BeC₃²¹⁺ as a regular tetrahedron: a two-sided bound from Temple's inequality, with the next level bounded by Sturmians

An electron moves around these fixed nuclei, with positions (x, y, z) in bohr:
  1: charge 4 at (0.146, 0, 0.103)
  2: charge 6 at (0.026, 0.12, −0.067)
  3: charge 6 at (0.026, −0.12, −0.067)
  4: charge 6 at (−0.094, 0, 0.103)
E is the ground-state energy. In atomic units, without the constant repulsion between the nuclei, H = −∇²/2 + V, where V is the sum over the nuclei of −(charge)/(distance from the nucleus). Write Δ for ∇².
A variational calculation with many Gaussians gives E ≈ −94.30 (computed). It guides the search, but the proof does not rely on it. The task is to bound E from both sides, without a basis set. Proved bounds are rounded outwards at each step, and the window comes from the printed bounds.

Let E₁ be the next level among states that are even in y, as the lowest one is. On these states (H − E)(H − E₁) ≥ 0, as no level lies between. For a trial state with mean ⟨H⟩ < E₁ and variance σ² = ⟨H²⟩ − ⟨H⟩², that gives
  ⟨H⟩ − σ²/(E₁ − ⟨H⟩) ≤ E ≤ ⟨H⟩ (Temple's inequality).
E₁ may be replaced by a proved lower bound that is still above ⟨H⟩, but not by a variational estimate, which is too high. So first bound E₁ from below.

Let T = (k² − ∇²)/2. By the Birman–Schwinger principle, H has as many levels below −k²/2 as −kT⁻¹V has eigenvalues above k. For one nucleus of charge Z, that operator's eigenvalues are Z/n, and its eigenfunctions are the Sturmians of shell n, which are hydrogen-like orbitals that all have the exponent k. Keep the shells n ≤ N on each nucleus, and raise its other eigenvalues to Z/(N + 1). In the inner product ⟨f|T|g⟩, that gives
  −kT⁻¹V ≤ C + F,
where the number C is the sum of Z/(N + 1) over the nuclei, and F is the sum of Z(1/n − 1/(N + 1)) times the projection on each shell that is kept. F has finite rank, so its eigenvalues are those of a small matrix of the Sturmians' overlaps. These are polynomials times exponentials, such as (1 + kR) exp(−kR) for two 1s Sturmians a distance R apart. If C plus F's second largest eigenvalue on these states is at most k, then E₁ ≥ −k²/2. Each step tries one more shell on each group of nuclei, up to N = 3, and keeps the best if it gains enough. Here are the smallest such k, rounded up, as shells are added, where N is listed for the groups of nuclei {1} and {2, 3, 4}:
  N | size of the matrix | C | k | F's two largest eigenvalues | −k²/2, rounded down
  1, 1 | 3 | 11.000 | 13.6 | 4.194, 2.512 | −93
  2, 1 | 6 | 10.333 | 12.9 | 4.766, 2.525 | −84
  1, 2 | 10 | 8.000 | 11.7 | 7.065, 3.629 | −69 (kept)
  2, 2 | 13 | 7.333 | 11.1 | 7.868, 3.742 | −62 (kept)
  1, 3 | 25 | 6.500 | 11.3 | 8.675, 4.728 | −64
  3, 2 | 19 | 7.000 | 11 | 8.234, 3.951 | −61
  2, 3 | 28 | 5.833 | 10.8 | 9.463, 4.923 | −59 (kept)
One more step, not shown, raises the bound by less than 5% of its distance from the computed E, so it is not kept. At k = 10.8, the condition was verified in interval arithmetic, which proves E₁ ≥ −59.

Terms that are alike share a coefficient, and are written as sums:
  Σ is over all the nuclei
  Σ_A is over nucleus 1
  Σ_B is over nuclei 2, 3 and 4
  Σ_K is over the pairs (1, 2), (1, 3) and (1, 4), 0.24 apart
  Σ_L is over the pairs (2, 3), (2, 4) and (3, 4), 0.24 apart
  Σ_T is over the triples (1, 2, 3), (1, 2, 4) and (1, 3, 4)
  Σ_U is over the triple (2, 3, 4)
Inside a sum, a, b and d are the electron's distances from the first, second and third nucleus. So |∇a| = 1 and Δa = 2/a, and c = ∇a·∇b is the cosine of the angle between the directions to the two nuclei. Also r² = x² + y² + z².

Now take ψ = P, with P a combination of Slater-like functions, so that Hψ = VP − ΔP/2. The variance is the mean square of Hψ/ψ − ⟨H⟩, the deviation of the local energy. The tables of regions show where that is large, but do not steer the search. Each round scans a fixed list of functions, with exponents and constants sized from the variational calculation, skipping any that are nearly combinations of those in use. Of the candidates that do not raise ⟨H⟩ too far, it keeps the one that gives the least σ². The others shown are sampled afterwards, favouring a low σ² or ⟨H⟩ but leaving out near-ties with the one kept. These rounds are only computed, and the last state is then treated rigorously.

Using the computed E, draw an exponent at random near 0.9√(−2E), and round it. Start with equal orbitals on all the nuclei, P = Σ(exp(−13a)).
Then ⟨H⟩ ≈ −87.1 and σ² ≈ 4300. Temple's correction is about 4300/28 ≈ 150.

Round 1. The variance comes from these regions:
  region | probability | share of σ² | mean deviation there
  within 0.1 of nucleus 1 | 11% | 37% | 50
  within 0.1 of nucleus 2, 3 or 4 | 33% | 53% | 23
  in between | 55% | 10% | −23
  over 0.3 from every nucleus | 1% | under 0.5% | −13
Some of the candidates have these Laplacians:
  f = Σ_L(exp(−13a − 6.5b) + exp(−6.5a − 13b)), Δf = Σ_L((−26/a − 13/b + 211.25 + 169c) exp(−13a − 6.5b) + (−13/a − 26/b + 211.25 + 169c) exp(−6.5a − 13b)).
  f = exp(−13√(0.03 + r²)), Δf = (169r²/(0.03 + r²) + 13r²/((0.03 + r²)√(0.03 + r²)) − 39/√(0.03 + r²)) exp(−13√(0.03 + r²)).
  f = Σ_B(exp(−40a)), Δf = Σ_B((1600 − 80/a) exp(−40a)).
With the coefficients that minimize σ² for each of the 79 candidates, the results include:
  function | its coefficient | ⟨H⟩ | σ²
  Σ_U(exp(−4.4a − 4.4b − 4.4d)) | 23 | −92.94 | 167
  Σ_L(exp(−13a − 6.5b) + exp(−6.5a − 13b)) | 1.8 | −88.24 | 3760
  exp(−13√(0.03 + r²)) | 18 | −93.87 | 149
  Σ_B(exp(−40a)) | −0.25 | −88.46 | 2540
  Σ_U((a + b + d) exp(−4.4a − 4.4b − 4.4d)) | 31 | −92.92 | 138
Keep Σ_U((a + b + d) exp(−4.4a − 4.4b − 4.4d)). Rounded, P = Σ(exp(−13a)) + 30 Σ_U((a + b + d) exp(−4.4a − 4.4b − 4.4d)).
Then ⟨H⟩ ≈ −92.9 and σ² ≈ 140. Temple's correction is about 140/34 ≈ 4.1.

Round 2. The variance comes from these regions:
  region | probability | share of σ² | mean deviation there
  within 0.1 of nucleus 1 | 5% | 19% | −2
  within 0.1 of nucleus 2, 3 or 4 | 26% | 28% | −8
  in between | 66% | 50% | 3
  over 0.3 from every nucleus | 3% | 3% | 12
Some of the candidates have these Laplacians:
  f = Σ_K(exp(−13b)/(0.2 + a)), Δf = Σ_K((−26/(b(0.2 + a)) + 169/(0.2 + a) − 2/(a(0.2 + a)²) + 26c/(0.2 + a)² + 2/(0.2 + a)³) exp(−13b)).
  f = Σ_K(a² exp(−13b)), Δf = Σ_K((6 − 26a²/b + 169a² − 52ac) exp(−13b)).
  f = exp(−20√(0.1 + r²)), Δf = (400r²/(0.1 + r²) + 20r²/((0.1 + r²)√(0.1 + r²)) − 60/√(0.1 + r²)) exp(−20√(0.1 + r²)).
  f = Σ_L(exp(−6.5a − 6.5b)), Δf = Σ_L((−13/a − 13/b + 84.5(1 + c)) exp(−6.5a − 6.5b)).
  f = Σ_K(ab exp(−6.5a − 6.5b)), Δf = Σ_K((2a/b + 2b/a − 13a(2 + c) − 13b(2 + c) + 2c + 84.5ab(1 + c)) exp(−6.5a − 6.5b)).
  f = Σ_K((a − b)² exp(−6.5a − 6.5b)), Δf = Σ_K((4(a − b)/a − 13(a − b)²/a − 4(a − b)/b − 13(a − b)²/b + 4(1 − c) + 84.5(1 + c)(a − b)²) exp(−6.5a − 6.5b)).
With the coefficients that minimize σ² for each of the 78 candidates, the results include:
  function | its coefficient | ⟨H⟩ | σ²
  Σ_U(exp(−4.4a − 4.4b − 4.4d)) | 11 | −93.77 | 52.5
  Σ_K(exp(−13b)/(0.2 + a)) | 0.77 | −93.22 | 88.2
  Σ_K(a² exp(−13b)) | −3.6 | −93.38 | 128
  exp(−20√(0.1 + r²)) | 620 | −93.97 | 82.7
  Σ_L(exp(−6.5a − 6.5b)) | 4.9 | −93.65 | 46.6
  Σ_K(ab exp(−6.5a − 6.5b)) | no gain (meaning under about 1%)
  Σ_K((a − b)² exp(−6.5a − 6.5b)) | −16 | −93.40 | 84.3
Keep Σ_L(exp(−6.5a − 6.5b)). Rounded, P = Σ(exp(−13a)) + 25 Σ_U((a + b + d) exp(−4.4a − 4.4b − 4.4d)) + 5 Σ_L(exp(−6.5a − 6.5b)).
Then ⟨H⟩ ≈ −93.6 and σ² ≈ 47. Temple's correction is about 47/35 ≈ 1.3.

Round 3. The variance comes from these regions:
  region | probability | share of σ² | mean deviation there
  within 0.1 of nucleus 1 | 4% | 31% | −16
  within 0.1 of nucleus 2, 3 or 4 | 30% | 9% | −0.3
  in between | 64% | 58% | 1
  over 0.3 from every nucleus | 2% | 2% | 7
Some of the candidates have these Laplacians:
  f = Σ_A(a² exp(−20a)), Δf = Σ_A((6 − 120a + 400a²) exp(−20a)).
  f = Σ_K(exp(−20a − 20b)), Δf = Σ_K((−40/a − 40/b + 800 + 800c) exp(−20a − 20b)).
  f = Σ_K(exp(−13a − 6.5b)), Δf = Σ_K((−26/a − 13/b + 211.25 + 169c) exp(−13a − 6.5b)).
With the coefficients that minimize σ² for each of the 77 candidates, the results include:
  function | its coefficient | ⟨H⟩ | σ²
  Σ_A(a² exp(−20a)) | 72 | −93.80 | 41.9
  Σ_T(exp(−4.4a − 4.4b − 4.4d)) | 3.5 | −94.21 | 15.7
  Σ_K(exp(−20a − 20b)) | 5.1 | −93.67 | 45.1
  Σ_K(exp(−13a − 6.5b)) | 0.47 | −93.73 | 44.3
  Σ_T((a + b + d) exp(−4.4a − 4.4b − 4.4d)) | 9.2 | −94.13 | 25.6
Keep Σ_T(exp(−4.4a − 4.4b − 4.4d)). Rounded, P = Σ(exp(−13a)) + 20 Σ_U((a + b + d) exp(−4.4a − 4.4b − 4.4d)) + 5 Σ_L(exp(−6.5a − 6.5b)) + 3.5 Σ_T(exp(−4.4a − 4.4b − 4.4d)).
Then ⟨H⟩ ≈ −94.19 and σ² ≈ 16. Temple's correction is about 16/35 ≈ 0.46.

Round 4. The variance comes from these regions:
  region | probability | share of σ² | mean deviation there
  within 0.1 of nucleus 1 | 5% | 26% | −2
  within 0.1 of nucleus 2, 3 or 4 | 29% | 35% | −1.2
  in between | 64% | 37% | 0.6
  over 0.3 from every nucleus | 2% | 2% | 4.3
Some of the candidates have these Laplacians:
  f = Σ_K(ab exp(−10a − 10b)), Δf = Σ_K((2a/b + 2b/a − 20a(2 + c) − 20b(2 + c) + 2c + 200ab(1 + c)) exp(−10a − 10b)).
  f = Σ_L(b exp(−13a) + a exp(−13b)), Δf = Σ_L((2/b − 26b/a + 169b − 26c) exp(−13a) + (2/a − 26a/b + 169a − 26c) exp(−13b)).
  f = Σ_L(exp(−10a − 10b)), Δf = Σ_L((−20/a − 20/b + 200 + 200c) exp(−10a − 10b)).
  f = Σ_A(exp(−13a)/(0.2 + a)), Δf = Σ_A((−26/(a(0.2 + a)) + 169/(0.2 + a) − 2/(a(0.2 + a)²) + 26/(0.2 + a)² + 2/(0.2 + a)³) exp(−13a)).
  f = Σ_L(ab exp(−10a − 10b)), Δf = Σ_L((2a/b + 2b/a − 20a(2 + c) − 20b(2 + c) + 2c + 200ab(1 + c)) exp(−10a − 10b)).
  f = Σ_K((b² − a²) exp(−20b)), Δf = Σ_K((40a²/b − 120b − 400a² + 80ac + 400b²) exp(−20b)).
With the coefficients that minimize σ² for each of the 76 candidates, the results include:
  function | its coefficient | ⟨H⟩ | σ²
  Σ_K(ab exp(−10a − 10b)) | 87 | −94.277 | 4.71
  Σ_L(b exp(−13a) + a exp(−13b)) | 2.4 | −94.262 | 4.54
  Σ_L(exp(−10a − 10b)) | −3.4 | −94.210 | 14.6
  Σ_K(exp(−13a − 6.5b)) | −1.0 | −94.277 | 4.69
  Σ_A(exp(−13a)/(0.2 + a)) | −0.090 | −94.265 | 4.77
  Σ_L(ab exp(−10a − 10b)) | −90 | −94.211 | 13.0
  Σ_K((b² − a²) exp(−20b)) | −6.4 | −94.222 | 10.9
Keep Σ_L(b exp(−13a) + a exp(−13b)). Rounded, P = Σ(exp(−13a)) + 28 Σ_U((a + b + d) exp(−4.4a − 4.4b − 4.4d)) + 8 Σ_L(exp(−6.5a − 6.5b)) + 9 Σ_T(exp(−4.4a − 4.4b − 4.4d)) + 2.4 Σ_L(b exp(−13a) + a exp(−13b)).
Then ⟨H⟩ ≈ −94.26 and σ² ≈ 4.7. Temple's correction is about 4.7/35 ≈ 0.13.

Round 5. The variance comes from these regions:
  region | probability | share of σ² | mean deviation there
  within 0.1 of nucleus 1 | 5% | 17% | −1.2
  within 0.1 of nucleus 2, 3 or 4 | 29% | 25% | −0.9
  in between | 64% | 51% | 0.4
  over 0.3 from every nucleus | 2% | 7% | 4.1
Some of the candidates have these Laplacians:
  f = Σ_K(exp(−6.5a − 6.5b)), Δf = Σ_K((−13/a − 13/b + 84.5(1 + c)) exp(−6.5a − 6.5b)).
  f = r² exp(−13√(0.03 + r²)), Δf = (6 + 169r⁴/(0.03 + r²) + 13r⁴/((0.03 + r²)√(0.03 + r²)) − 91r²/√(0.03 + r²)) exp(−13√(0.03 + r²)).
With the coefficients that minimize σ² for each of the 73 candidates, the results include:
  function | its coefficient | ⟨H⟩ | σ²
  Σ_K(exp(−6.5a − 6.5b)) | 88 | −94.278 | 3.10
  r² exp(−13√(0.03 + r²)) | −32 | −94.262 | 4.45
  Σ_K(ab exp(−10a − 10b)) | 77 | −94.293 | 2.07
  Σ_B(exp(−40a)) | −0.14 | −94.267 | 3.38
Keep Σ_K(ab exp(−10a − 10b)). Rounded, P = Σ(exp(−13a)) + 14 Σ_U((a + b + d) exp(−4.4a − 4.4b − 4.4d)) + 4.3 Σ_L(exp(−6.5a − 6.5b)) + 4 Σ_T(exp(−4.4a − 4.4b − 4.4d)) + 0.85 Σ_L(b exp(−13a) + a exp(−13b)) + 77 Σ_K(ab exp(−10a − 10b)).
Then ⟨H⟩ ≈ −94.292 and σ² ≈ 2.1. Temple's correction is about 2.1/35 ≈ 0.060.

Round 6. The variance comes from these regions:
  region | probability | share of σ² | mean deviation there
  within 0.1 of nucleus 1 | 6% | 9% | within ±0.05
  within 0.1 of nucleus 2, 3 or 4 | 29% | 49% | −0.9
  in between | 64% | 35% | 0.4
  over 0.3 from every nucleus | 1% | 7% | 2.5
Some of the candidates have these Laplacians:
  f = Σ_K(b exp(−13a)), Δf = Σ_K((2/b − 26b/a + 169b − 26c) exp(−13a)).
  f = Σ_L((a² − b²) exp(−40a) + (b² − a²) exp(−40b)), Δf = Σ_L((−240a + 80b²/a + 1600a² − 1600b² + 160bc) exp(−40a) + (80a²/b − 240b − 1600a² + 160ac + 1600b²) exp(−40b)).
  f = Σ_L(exp(−6.5a − 6.5b)/(a + b)), Δf = Σ_L((−13/(a(a + b)) − 13/(b(a + b)) + 84.5(1 + c)/(a + b) − 2/(a(a + b)²) − 2/(b(a + b)²) + 26(1 + c)/(a + b)² + 4(1 + c)/(a + b)³) exp(−6.5a − 6.5b)).
  f = Σ_B(a exp(−20a)), Δf = Σ_B((2/a − 80 + 400a) exp(−20a)).
With the coefficients that minimize σ² for each of the 71 candidates, the results include:
  function | its coefficient | ⟨H⟩ | σ²
  Σ_K(b exp(−13a)) | 0.20 | −94.2932 | 2.04
  Σ_L((a² − b²) exp(−40a) + (b² − a²) exp(−40b)) | 0.66 | −94.2968 | 1.02
  Σ_U(abd exp(−4.4a − 4.4b − 4.4d)) | −58 | −94.2940 | 1.76
  Σ_L(exp(−6.5a − 6.5b)/(a + b)) | −0.20 | −94.2960 | 1.40
  Σ_B(a exp(−20a)) | 2.1 | −94.2976 | 0.891
Keep Σ_B(a exp(−20a)). Rounded, P = Σ(exp(−13a)) + 12 Σ_U((a + b + d) exp(−4.4a − 4.4b − 4.4d)) + 4.3 Σ_L(exp(−6.5a − 6.5b)) + 4 Σ_T(exp(−4.4a − 4.4b − 4.4d)) + Σ_L(b exp(−13a) + a exp(−13b)) + 75 Σ_K(ab exp(−10a − 10b)) + 2 Σ_B(a exp(−20a)).
Then ⟨H⟩ ≈ −94.297 and σ² ≈ 0.90. Temple's correction is about 0.90/35 ≈ 0.026.
One more round still finds a gain, but only six rounds were planned, so stop here.

For the last state kept, integration with interval arithmetic on boxes, with separate bounds at the nuclei and far away, gives −94.2993 ≤ ⟨H⟩ ≤ −94.2950 and σ² ≤ 0.906. Temple's correction is at most 0.906/35.2 ≤ 0.0258, which proves −94.3251 ≤ E ≤ −94.2950, a window of 0.030.